Laser alignment of ClSI at 5 GW/cm²

Treat ClSI as a rigid rotor with polarizabilities 15.6, 9.73 and 8.21 Å³ along its principal axes of inertia a, b and c (B3LYP/def2-TZVPPD), in a linearly polarized, nonresonant laser. With no angular momentum about the polarization, a state is a function of the polarization's direction n = (x, y, z) in that frame. In GHz, with L = −i n×∇ on the unit sphere, rounded rotational constants, a coupling of 0.3163 per Å³·GW/cm² and an isotropic shift dropped,

H = 12 L_x² + 1.29 L_y² + 1.17 L_z² − 11.7x² − 2.4y².

Ignoring nuclear spin, bound the ground level E, the distance δ to the lowest level that is odd under n → −n, and the alignment ⟨x²⟩. All claims are about this model, not about experiment.

Bounds, including derived ones, are rounded outwards (lower ones down, upper ones up). Percentages come from the printed numbers.

Write X = x², Y = y² and Z = z², so that X + Y + Z = 1. Since ‖(iL_x − w·yz)ψ‖² ≥ 0, L_x² ≥ w(Z − Y) − w²YZ for any real w, and cyclically for the other axes. The choices w = (−0.059, 2.3, −2.24) give

12 L_x² ≥ −0.708(Z − Y) − 0.041772YZ,
1.29 L_y² ≥ 2.967(X − Z) − 6.8241ZX,
1.17 L_z² ≥ −2.6208(Y − X) − 5.870592XY,

so H ≥ U ≈ −6.1122X − 4.3128Y − 3.675Z − 0.0418YZ − 6.8241ZX − 5.8706XY. A quadratic on a triangle is lowest at a corner, or at a stationary point of an edge or of the inside. The corners give −6.1122, −4.3128 and −3.6750, and the stationary points −6.8172 at (0.679, 0, 0.321) and −6.8180 at (0.653, 0.347, 0). Hence E ≥ −6.819, where the potential alone gives −11.7.

The table shows what each square is worth, with the other w's optimized again. If the w's add to zero, U is the local energy of the exponential of a quadratic form, as in Barta's method. Slack is the distance to the best upper bound below, −6.19287073, relative to the zero-point energy 5.51.

choice | bound | slack
all three free | −6.819 | 11%
sum zero: (−0.059, 2.3, −2.241) | −6.819 | 11%
without 12 L_x² | −6.833 | 12%
without 1.29 L_y² | −8.04 | 34%
without 1.17 L_z² | −7.91 | 31%

Here the third free parameter gains almost nothing over Barta's form.

From above, |x|² has ⟨x²⟩ = 5/7 and energy 2.46·4/3 − 11.7·5/7 − 2.4/7, so E ≤ −5.420, too high by 14% of the zero-point energy. To converge, keep the spherical harmonics of one parity up to degree J (Ritz's upper bound), and among the rest replace the potential by −11.7. That lowers H and leaves only degree J + 2 coupled, while higher degrees lie above 1.17(J + 4)(J + 5) − 11.7.

J (even, odd) | E | odd level | δ | time
0, 1 | [−7.7, −4.7] | [−5.89, −5.03] | [−1.2, 2.7] | 9 ms
2, 3 | [−6.208, −6.139] | [−5.5984, −5.5894] | [0.540, 0.619] | 10 ms
4, 5 | [−6.19291, −6.19256] | [−5.597080, −5.597055] | [0.59548, 0.59586] | 10 ms
6, 7 | [−6.19287125, −6.19287073] | [−5.597077894, −5.597077870] | [0.595792, 0.595794] | 20 ms

This passes the three squares at J = 2. Without the laser δ would be 2.46, so it is now 0.24 of that. E is concave in the coefficient 11.7 of −x², with slope −⟨x²⟩. It is at least −6.13198 at 11.6 and −6.25398 at 11.8, and at most −6.19287 midway. So (−6.13198 + 6.19287)/0.1 ≤ ⟨x²⟩ ≤ (−6.19287 + 6.25398)/0.1, and the a axis of ClSI has 0.6089 ≤ ⟨x²⟩ ≤ 0.6111. The last Ritz state has means (0.61, 0.197, 0.193) for (X, Y, Z), uncertified.

Gaps and ratios use the printed bounds unless stated. Intermediate decimals and uncertified values are each rounded from full precision.